Bound states of a waveguide dead end with one lead

· · · · ↑
A · B C D
E F G · ·
H · I J ·
K L M · ·

The lettered columns are 2, 2, 1, 2 and 2 wide, and the rows, from the top, 2, 2, 2 and 1 high. The arrow continues its row or column to infinity. With hard walls, bound the eigenvalues λₙ of −∇² below the continuum.

Bounds are rounded outwards (lower ones down, upper ones up). Gaps and binding energies come from the printed numbers.

The lead is 2 wide, so the continuum's edge is π²/4 = 2.467401. Hersch's method gives each shared border its own number p, and adds p∫ψ² over that border to the energy on one side and −p∫ψ² on the other, which changes nothing in total. Each piece then separates into intervals with these Robin coefficients at their ends (∞ at walls), and λ₁ is at least the lowest piece's level. The table gives each interval's two coefficients and its ground state, with rounded constants and coordinates measured within the piece, and adds up the exact levels, each rounded down.

piece | x ends: ground state | y ends: ground state | level ≥
A | (∞, ∞): sin(πx/2) | (−0.8, ∞): sinh(0.713(2−y)) | 2.467 − 0.508 = 1.959
B | (∞, 0.7): sin(1.92x) | (−1.3, ∞): sinh(1.28(2−y)) | 3.687 − 1.651 = 2.036
C | (−0.7, 0): cosh(0.768(2−x)) | (∞, ∞): sin(πy/2) | −0.590 + 2.467 = 1.877
D | (0, ∞): cos(πx/4) | (∞, 0.79): sin(1.10y) | 0.616 + 1.204 = 1.820
E | (∞, 0.8): sin(1.10x) | (0.8, 0.8): cos(0.791y − 0.79) | 1.209 + 0.625 = 1.834
F | (−0.8, 0.6): cosh(0.809(2−x) + 0.95) | (∞, ∞): sin(πy/2) | −0.656 + 2.467 = 1.811
G | (−0.6, ∞): sin(1.05(1−x)) | (1.4, 1.3): cos(0.955y − 0.97) | 1.108 + 0.911 = 2.019
H | (∞, ∞): sin(πx/2) | (1, −0.8): sinh(0.792y + 1.1) | 2.467 − 0.628 = 1.839
I | (∞, 0.8): sin(1.96x) | (2, −1.4): sinh(1.40y + 0.87) | 3.836 − 1.955 = 1.881
J | (−0.8, ∞): sinh(0.713(2−x)) | (∞, ∞): sin(πy/2) | −0.508 + 2.467 = 1.959
K | (∞, 2.8): sin(1.35x) | (∞, −1): y | 1.813
L | (−2.8, −2.3): cosh(2.80(2−x) − 1.2) | (∞, ∞): sin(πy) | −7.845 + 9.869 = 2.024
M | (2.3, ∞): sin(2.35(1−x)) | (∞, −2): sinh(1.92y) | 5.504 − 3.668 = 1.836

The lead at D, with p = −0.79, has π²/4 − 0.79² ≥ 1.843. So λ₁ ≥ 1.811.

Cutting off a lead 1.5 widths down with a Robin wall of coefficient κ leaves a tail that costs at least its threshold minus κ². So λₙ is at least the smaller of that and the cut region's n-th level, which finite elements bound by Lehmann–Goerisch. The same functions, with tails that decay at the rate κ, give upper bounds. Binding is the edge minus the upper bound.

n | κ | lower | upper | binding/edge | gap/binding
1 | 0.6795 | 2.00540 | 2.00548 | 18.7% | 0.017%
2 | 0.399 | 2.30805 | 2.30810 | 6.46% | 0.031%

Neumann cuts at the arrows' tails leave level 3 at or above 3.077, so exactly two levels lie below the edge. The maps give the trial probabilities in percent (uncertified), with the sign of ψ, or ± where both signs matter.

n = 1, with under 1% in the lead:
 8  · <1 <1 <1
63 18 <1  ·  ·
11  · <1 <1  ·
<1 <1 <1  ·  ·

n = 2, with 31% in the lead:
 <1   ·  +1 +20 +48
 <1  <1  <1   ·   ·
 <1   ·  <1  <1   ·
 <1  <1  <1   ·   ·